The quadrupole moment Θ_zz of quartet BeC⁺ from energy bounds alone

BeC⁺ has a bond of 1.58 Å, with z pointing from Be to C. Ĥ is the Coulomb Hamiltonian of 5 electrons (4 more are frozen) in 8 orbitals: 3σ² 4σ¹ 1π² of Hartree–Fock (ROHF) in cc-pVTZ, and the 4 virtual combinations closest to the ANO-RCC-MB space. Its rounded integrals define a finite-basis problem, not the continuum one. Energies are in mEh, with totals counted from E(ROHF) = −52.044 Eh. The spin-averaged Fock levels are 3σ −987 (66% on C), 4σ −431 (96% on C), 1π −375 (83% on C), 5σ −272 (97% on Be), 2π −74 (83% on Be) and 6σ 264 (65% on Be). Percentages are uncertified weights of orbitals on atoms and, below, of vectors in excitations i → a of the ROHF determinant (only the largest are listed).

ψ is the lowest of 144 ⁴A₂ states (in C₂v), and A is the quadrupole moment Θ_zz, ½Σq(3z² − r²) over all charges q, about the centre of nuclear charge (in ea₀²). Operators are projected on these states. Enclose ⟨A⟩ in ψ from the concavity of the lowest energy of Ĥ + λA, using a sharp floor under the second level and these trial states, found anew at each λ in fixed orbitals: configuration interaction truncated by excitation rank. Bounds are rounded outwards. Widths are taken from the printed bounds; other table entries, intermediate steps and diagnostics use unrounded values.

As exceptions, the worked example's bounds on ⟨A⟩, its δ, each λ* and ratios quoted in the text come from the printed numbers. The Ritz bound U is rounded up, and Temple's L down.

Shell by shell, ROHF gives 12.104 (nuclei and frozen electrons) − 2×0.060 (3σ) − 3.710 (4σ) − 2×0.379 (1π) ≈ 7.52. A's spectrum lies between A₋ = −20.1 and A₊ = 12.6. With ψ as a trial state, the lowest ⁴A₂ level of Ĥ + λ(A − 7.5) obeys E₀(λ) ≤ E₀(0) + λ(⟨A⟩ − 7.5). So ⟨A⟩ is enclosed by a Ritz bound U ≥ E₀(0) and Temple's L = E − σ²/(β − E) ≤ E₀(±λ), where E and σ are a trial state's mean energy and spread. β is the second level (at λ = 0, 77% 4σ → 5σ) rounded down, and is proved by an untimed Cholesky factorization after lifting the lowest state. λ is in mEh per ea₀².

CISDT (116 functions) has U = −29.96. At λ = 5, L = −30.863 − 14.751²/(101 + 30.863) ≈ −32.52, so ⟨A⟩ ≥ 7.5 + (−32.52 + 29.96)/5 ≈ 6.98. At λ = −10, L = −29.758 − 14.945²/(196 + 29.758) ≈ −30.75, so ⟨A⟩ ≤ 7.5 + (−29.96 + 30.75)/10 ≈ 7.58.
λ | E | σ | β | L | ⟨A⟩
−50 | −41.99 | 16.6 | 252 | −42.93 | ≤ 7.76
−20 | −31.02 | 15.3 | 227 | −31.94 | ≤ 7.60
−10 | −29.76 | 14.9 | 196 | −30.75 | ≤ 7.58
−5 | −29.64 | 14.8 | 168 | −30.76 | ≤ 7.66
−2 | −29.78 | 14.7 | 150 | −30.99 | ≤ 8.02
0 | −29.96 | 14.7 | 136 | −31.27 | –
1 | −30.09 | 14.7 | 130 | −31.44 | ≥ 6.02
2 | −30.24 | 14.7 | 123 | −31.65 | ≥ 6.65
5 | −30.86 | 14.8 | 101 | −32.52 | ≥ 6.98
10 | −32.71 | 15.3 | 63 | −35.15 | ≥ 6.98
20 | −48.29 | 25.7 | −11 | −65.96 | ≥ 5.70

Summed over excited states, the uncertified curvature −E₀″(0) is χ = 2×0.648²/167 (77% 4σ → 5σ) + 2×0.836²/390 (63% 3σ → 4σ) + 2×1.30²/552 (44% 4σ → 6σ) + 2×0.960²/595 (21% 4σ → 6σ) + … ≈ 0.0228. If the uncertainty δ = U − L(0) = 1.31 and χ stayed constant, ±λ would give a width of 2δ/λ + χλ, which is least, 0.49, at λ* = √(2.62/0.0228) ≈ 11. Of the actual 0.60, rounding aside, about 68% comes from the errors of L, 27% from curvature and the rest from the error of U.

For each trial space, trying round λ in a range set by λ*, the excitation gap and A's spread, and with the width in units of 0.131, the distance from ROHF's 7.516 to the uncertified true 7.385:
trial | dimension | ms each | δ | λ* | best λ tried | lower | upper | width
ROHF | 1 | <0.1 | 230 | 140 | 10, −50 | A₋ | 11 | 240
CIS | 14 | 0.1 | 220 | 140 | 10, −100 | A₋ | 10 | 230
CISD | 59 | 0.2 | 11 | 31 | 10, −50 | 4.9 | 7.9 | 23
CISDT | 116 | 0.6 | 1.3 | 11 | 5, −10 | 6.98 | 7.58 | 4.6
CISDTQ | 142 | 0.9 | 0.032 | 1.7 | ±2 | 7.342 | 7.422 | 0.61

From CISDT to CISDTQ, δ shrinks 41-fold and the width 7.5-fold. The ROHF value, 7.5159, is first excluded by CISDTQ, and that proves that correlation in this space lowers ⟨A⟩ by 0.093 to 0.174 ea₀². ⟨A⟩ is positive, as CISD is the first to prove. Of the uncertified shift, −0.131, changes of occupation (chiefly 3σ −0.031, 1π −0.024, 5σ +0.009, 2π +0.036 and 6σ +0.014) supply −0.167. The other 0.036 is off-diagonal, A_pq times the density matrix, with its largest terms from 5σ–6σ (2×4.21×0.00824 ≈ 0.069), 3σ–4σ (2×1.01×(−0.0267) ≈ −0.054) and 1π–2π (4×0.352×0.0336 ≈ 0.047).

Varying Be–C, with new orbitals but λ kept near its best value above, CISDTQ gives:
Be–C | ROHF value | β − U | δ | λ | lower | upper
1.40 Å | 6.12 | 190 | 0.017 | ±2 | 6.042 | 6.082
1.58 Å | 7.52 | 166 | 0.032 | ±2 | 7.342 | 7.422
1.80 Å | 9.28 | 134 | 0.057 | ±1 | 8.86 | 9.05
2.10 Å | 11.16 | 99 | 0.076 | ±1 | 10.38 | 10.81
2.50 Å | 11.14 | 88 | 0.020 | ±1 | 11.25 | 12.05

So ⟨A⟩ rises at each step from 1.40 Å to 2.50 Å.